Cutting a C₂₂H₁₄ hydrocarbon with four hexagons and one heptagon into fragments: lower bounds in the Hubbard model

The molecule is C₂₂H₁₄, with the SMILES C1=CC2=CC3=CC=CC4=CC=CC(=C43)C2=CC2=CC=CC=C12. Its 22 carbons, numbered in that order, have one π orbital each, and the 26 bonds are 1–2–…–14, 15–16–…–22, 1–22, 3–15, 5–14, 9–14, 13–15 and 17–22. The Hamiltonian is H = −Σ tᵢⱼhᵢⱼ + U Σ nᵢ↑nᵢ↓, where hᵢⱼ = Σσ (c†ᵢσ cⱼσ + h.c.) hops along a bond. The hopping tᵢⱼ is 1.1 on 1–2, 3–4 and 15–16, 0.9 on 1–22, 2–3, 3–15, 4–5, 13–15 and 16–17, and 1 on the other bonds, with U = 6.

We bound E₀, the lowest energy of this finite lattice model with 22 π electrons, using interacting pieces of at most seven atoms.

Bounds are rounded outwards (lower ones down, upper ones up). Gaps and percentages come from the printed numbers.

From above, the best determinant found, which breaks spin symmetry with |n↑ − n↓| up to 0.93, gives −7.961 and a matrix-product state of bond dimension 300 gives E₀ ≤ −10.437, with a hopping energy of −19.3. For a lower bound, put xᵢ = nᵢ − 1 and qᵢ = xᵢ²/2. Since Σxᵢ = 0, the on-site terms equal 6Σqᵢ, and any multiple μΣxᵢ can be subtracted. If H is cut into pieces, E₀ is at least the sum of their lowest eigenvalues, each taken over all electron numbers N and spins S (Anderson's bound).

Start with the hexagons and heptagons. Each term is shared equally among those of the five pieces that contain it. Here μ = 0. Like pieces share a row.

piece | how many | N, S | energy ≥
−1.1(h₁₂ + h₁₅,₁₆) − 0.9(h₁,₂₂ + h₂₃ + h₁₆,₁₇) − 0.45h₃,₁₅ − 0.5h₁₇,₂₂ + 6(q₁ + q₂ + q₁₆) + 3(q₃ + q₁₅ + q₁₇ + q₂₂) | 1 | 7, 1/2 | −2.900
−1.1h₃₄ − 0.45h₃,₁₅ − 0.9(h₄₅ + h₁₃,₁₅) − 0.5(h₅,₁₄ + h₁₃,₁₄) + 3(q₃ + q₅ + q₁₃ + q₁₅) + 6q₄ + 2q₁₄ | 1 | 6, 0 | −2.571
−(h₅₆ + h₆₇ + h₇₈ + h₈₉) − (1/2)(h₅,₁₄ + h₉,₁₄) + 3(q₅ + q₉) + 6(q₆ + q₇ + q₈) + 2q₁₄ | 2 | 6, 0 | −2.533
−(h₁₇,₁₈ + h₁₈,₁₉ + h₁₉,₂₀ + h₂₀,₂₁ + h₂₁,₂₂) − (1/2)h₁₇,₂₂ + 3(q₁₇ + q₂₂) + 6(q₁₈ + q₁₉ + q₂₀ + q₂₁) | 1 | 6, 0 | −2.727

So E₀ ≥ −2.900 − 2.571 − 2×2.533 − 2.727 = −13.264. The pieces' ground states disagree: ⟨h₁₃,₁₄⟩ is 0.62 in {3, 4, 5, 13, 14, 15} but 0.88 in {9, 10, 11, 12, 13, 14} (the trial state has 0.70), and ⟨q₃⟩ is 0.063 in {1, 2, 3, 15, 16, 17, 22} but 0.089 in {3, 4, 5, 13, 14, 15} (the trial state has 0.072). Moving a little of a term to the piece where it contributes the higher energy raises the sum.

The next table tunes the shares, then adds a free-electron piece that spans the whole graph (its minimum is −Σ|one-electron levels|), and then lets overlapping pieces trade terms Sᵢ·Sⱼ, xᵢxⱼ and longer hops that cancel in the sum. Each entry has its own tuned μ.

pieces | how many | atoms in each | equal | tuned | free piece | trades | gap/hopping energy | seconds
bonds | 26 | 2 | −28.21 | −28.09 | −23.07 | −23.07 | 65% | 8.2
stars (an atom and its neighbours) | 22 | 3–4 | −16.19 | −13.29 | −13.29 | −13.14 | 14% | 11
connected triples | 38 | 3 | −18.06 | −15.60 | −15.60 | −15.57 | 27% | 22
hexagons and heptagons | 5 | 6–7 | −13.27 | −13.18 | −13.18 | −13.15 | 14% | 51
connected sets of four | 64 | 4 | −17.60 | −12.82 | −12.82 | −12.41 | 10% | 330
bonds with all their neighbours | 26 | 4–6 | −15.56 | −12.27 | −12.27 | −11.91 | 7.6% | 130

For the bonds with all their neighbours, the three steps remove 64%, 0% and 7% of the equal shares' gap. The connected sets of four end above the hexagons and heptagons, although the latter have up to seven atoms.

Here is a whole certificate on the hexagons and heptagons, with the shares from the column “tuned” rounded. Here μ = 0. A piece's slack is its mean in the trial state less its bound.

piece | copies | N, S | energy ≥ | slack
−1.1(h₁₂ + h₁₅,₁₆) − 0.9(h₁,₂₂ + h₂₃ + h₁₆,₁₇) − 0.6h₃,₁₅ − 0.5h₁₇,₂₂ + 6(q₁ + q₂ + q₁₆) + 2.5q₃ + 3q₁₅ + 2.1q₁₇ + 2.8q₂₂ + 0.1x₁₇ | 1 | 7, 1/2 | −3.058 | 0.715
−1.1h₃₄ − 0.3(h₃,₁₅ + h₅,₁₄) − 0.9(h₄₅ + h₁₃,₁₅) − 0.7h₁₃,₁₄ + 3.5q₃ + 6q₄ + 2.1q₅ + 4q₁₃ + 2q₁₄ + 3q₁₅ | 1 | 6, 0 | −2.385 | 0.997
−(h₅₆ + h₆₇ + h₇₈ + h₈₉) − 0.7h₅,₁₄ − 0.6h₉,₁₄ + 3.9q₅ + 6(q₆ + q₇ + q₈) + 3.1q₉ + 3q₁₄ | 1 | 6, 0 | −2.635 | 0.435
−(h₉,₁₀ + h₁₀,₁₁ + h₁₁,₁₂ + h₁₂,₁₃) − 0.4h₉,₁₄ − 0.3h₁₃,₁₄ + 2.9q₉ + 6(q₁₀ + q₁₁ + q₁₂) + 2q₁₃ + q₁₄ | 1 | 6, 0 | −2.459 | 0.362
−(h₁₇,₁₈ + h₁₈,₁₉ + h₁₉,₂₀ + h₂₀,₂₁ + h₂₁,₂₂) − 0.5h₁₇,₂₂ + 3.9q₁₇ + 6(q₁₈ + q₁₉ + q₂₀ + q₂₁) + 3.2q₂₂ − 0.1x₁₇ | 1 | 6, 0 | −2.645 | 0.236

So E₀ ≥ −3.058 − 2.385 − 2.635 − 2.459 − 2.645 = −13.182. The slacks add up to 2.745, which is this certificate's gap, and 36% of that lies in the piece on {3, 4, 5, 13, 14, 15}. The best entry in the table of all the cuts gives −11.91 ≤ E₀ ≤ −10.437.